Gap of a frustration-free condensate with 5 modes

N bosons with annihilators a, b, c, d, e have the Hamiltonian H/N, where H = 3B₁†B₁ + B₂†B₂ + 3B₃†B₃ + 2B₄†B₄ + 3B₅†B₅ + B₆†B₆ and
B₁ = ac − b²
B₂ = ad − bc
B₃ = ae − bd
B₄ = bd − c²
B₅ = be − cd
B₆ = ce − d²
Bound the least nonzero level Δ as N → ∞.

All bounds are rounded outwards (lower ones down, upper ones up). The percentage width comes from the printed bounds.

H is a sum of positive terms hᵢⱼ, one for each pair of particles. On monomials in the creation operators it acts by differentiation, and is an integer matrix. It conserves n(b) + 2n(c) + 3n(d) + 4n(e). Two particles: H = [[3,−6], [−3,6]] on ac,b²; H = [[1,−1], [−1,1]] on ad,bc; H = [[3,−3,0], [−3,5,−4], [0,−2,4]] on ae,bd,c²; H = [[3,−3], [−3,3]] on be,cd; H = [[1,−2], [−1,2]] on ce,d²; and H = 0 on any other pair. So a pair term has norm 9.

Upper bounds. A condensate φ on which every B vanishes has zero energy. Move one boson to an eigenvector of the weighted sum of ∇B∇Bᵀ/|φ|². That state is an eigenstate of H/N up to an error of order 1/√N, so each nonzero eigenvalue x is at least Δ. For example, by amplitudes a:b:c:d:e,
1:0:0:0:0 has [[0,0,0,0,0], [0,0,0,0,0], [0,0,3,0,0], [0,0,0,1,0], [0,0,0,0,3]], x²(x − 1)(x − 3)² = 0, so Δ ≤ 1.
0:0:0:0:1 has [[3,0,0,0,0], [0,3,0,0,0], [0,0,1,0,0], [0,0,0,0,0], [0,0,0,0,0]], x²(x − 1)(x − 3)² = 0, so Δ ≤ 1.
16:8:4:2:1 has [[55,−206,176,8,48], [−206,807,−774,4,−72], [176,−774,973,−236,−44], [8,4,−236,640,−496], [48,−72,−44,−496,976]]/341, so Δ ≤ 1.159.
1:1:1:1:1 has [[7,−10,2,−2,3], [−10,21,−12,1,0], [2,−12,16,−4,−2], [−2,1,−4,13,−8], [3,0,−2,−8,7]]/5, x²(5x³ − 64x² + 244x − 280) = 0, so Δ ≤ 2.193.
1:2:4:8:16 has [[880,−464,−4,−88,48], [−464,1152,−516,−116,72], [−4,−516,583,−194,16], [−88,−116,−194,325,−94], [48,72,16,−94,31]]/341, so Δ ≤ 1.559.

Lower bounds. H² sums products of pair terms that coincide (≥ 0), share one particle (T) or are disjoint (R ≥ 0). If T + tR ≥ κH for n particles and some fixed t, averaging over the n-subsets of N particles gives T + tR(n − 3)/(N − 3) ≥ κH(N − 2)/(n − 2). For large N the left side is at most H², so Δ ≥ κ/(n − 2). For n = 3, κ is the least generalized eigenvalue away from the zero mode. On the classes of connected states on which H acts:
a²c,ab²: H = [[6,−6], [−6,6]], T = [[18,−18], [−18,18]], κ = 3
a²d,abc,b³: H = [[2,−1,0], [−2,4,−18], [0,−3,18]], T = [[2,−4,18], [−8,43,−234], [6,−39,216]], κ² − 13κ + 9 = 0, κ = (13 − √133)/2
a²e,abd,ac²,b²c: H = [[6,−3,0,0], [−6,6,−4,−2], [0,−2,10,−6], [0,−1,−6,8]], T = [[18,−12,0,6], [−24,20,−16,0], [0,−8,66,−50], [6,0,−50,44]], 11κ³ − 125κ² + 362κ − 204 = 0, κ = 0.7406
abe,acd,b²d,bc²: H = [[6,−3,−6,0], [−3,7,−6,−2], [−3,−3,16,−4], [0,−1,−4,6]], T = [[27,−3,−66,18], [−3,31,−58,2], [−33,−29,170,−46], [9,1,−46,26]], 31κ³ − 513κ² + 2202κ − 2724 = 0, κ = 2.288
ace,ad²,b²e,bcd,c³: H = [[7,−2,−6,−3,0], [−1,4,0,−1,0], [−3,0,12,−3,0], [−3,−2,−6,9,−12], [0,0,0,−2,12]], T = [[30,−10,−42,−4,0], [−5,10,12,−8,12], [−21,12,90,−36,36], [−4,−16,−72,72,−144], [0,4,12,−24,96]], 20κ⁴ − 438κ³ + 3193κ² − 9116κ + 8544 = 0, κ = 1.906
ade,bce,bd²,c²d: H = [[4,−1,−6,0], [−1,5,−2,−6], [−3,−1,12,−4], [0,−3,−4,10]], T = [[15,−1,−46,18], [−1,23,2,−46], [−23,1,90,−46], [9,−23,−46,74]], 59κ³ − 895κ² + 3702κ − 3344 = 0, κ = 1.250
ae²,bde,c²e,cd²: H = [[6,−3,0,0], [−6,8,−4,−6], [0,−2,6,−2], [0,−3,−2,8]], T = [[18,−18,0,18], [−36,48,−8,−52], [0,−4,18,−10], [18,−26,−10,44]], (κ − 3)(11κ² − 92κ + 92) = 0, κ = (46 − 4√69)/11
be²,cde,d³: H = [[6,−3,0], [−6,4,−6], [0,−1,6]], T = [[18,−12,18], [−24,19,−42], [6,−7,24]], κ² − 7κ + 9 = 0, κ = (7 − √13)/2
ce²,d²e: H = [[2,−2], [−2,2]], T = [[2,−2], [−2,2]], κ = 1
So Δ ≥ 0.733.
For n = 4, t = 1, κ is the least generalized eigenvalue away from the zero mode. On the worst classes of connected states on which H acts:
a³d,a²bc,ab³: H = [[3,−1,0], [−3,7,−18], [0,−6,18]], T + R = [[6,−8,18], [−24,104,−288], [18,−96,270]], κ² − 17κ + 24 = 0, κ = (17 − √193)/2
a³e,a²bd,a²c²,ab²c,b⁴: H = [[9,−3,0,0,0], [−9,7,−4,−2,0], [0,−2,16,−6,0], [0,−2,−12,11,−36], [0,0,0,−3,36]], T + R = [[54,−24,0,6,0], [−72,42,−32,−8,72], [0,−16,204,−104,216], [18,−8,−208,220,−1368], [0,6,36,−114,1080]], 7κ⁴ − 362κ³ + 5270κ² − 25560κ + 29196 = 0, κ = 1.632
ae³,bde²,c²e²,cd²e,d⁴: H = [[9,−3,0,0,0], [−9,11,−4,−6,0], [0,−2,8,−2,0], [0,−6,−4,9,−12], [0,0,0,−1,12]], T + R = [[54,−36,0,18,0], [−108,114,−16,−76,72], [0,−8,44,−16,24], [54,−76,−32,92,−216], [0,6,4,−18,120]], 7κ⁴ − 208κ³ + 2106κ² − 8468κ + 11172 = 0, κ = 2.646
ce³,d²e²: H = [[3,−2], [−3,2]], T + R = [[6,−4], [−6,4]], κ = 2
So Δ ≥ 0.776.

Lower bounds on Δ as n grows. Knabe's version uses only the n-particle gap ε and the pair term's norm, and the other columns are κ/(n − 2):
n | largest matrix | gap ε of H ≥ | Knabe (ε − 9)/(n − 2) | t = 0 | t = 1 | t = 100 | seconds
3 | 5 | 2.834 | none | 0.733 | 0.733 | 0.733 | 0.07
4 | 8 | 3.704 | none | 0.776 | 0.776 | 0.776 | 0.1
5 | 12 | 4.598 | none | 0.807 | 0.807 | 0.807 | 0.1
7 | 24 | 6.435 | none | 0.848 | 0.848 | 0.848 | 0.2
10 | 55 | 9.266 | 0.0332 | 0.884 | 0.884 | 0.884 | 0.5
15 | 150 | 14.09 | 0.391 | 0.907 | 0.907 | 0.908 | 2

So 0.908 ≤ Δ ≤ 1, a width of 9.2% of the upper bound. A worst state (uncertified) at n = 15, t = 100 has mean composition 87:7:<1:5:1%, against 100:0:0:0:0% for the nearest tied best condensate above.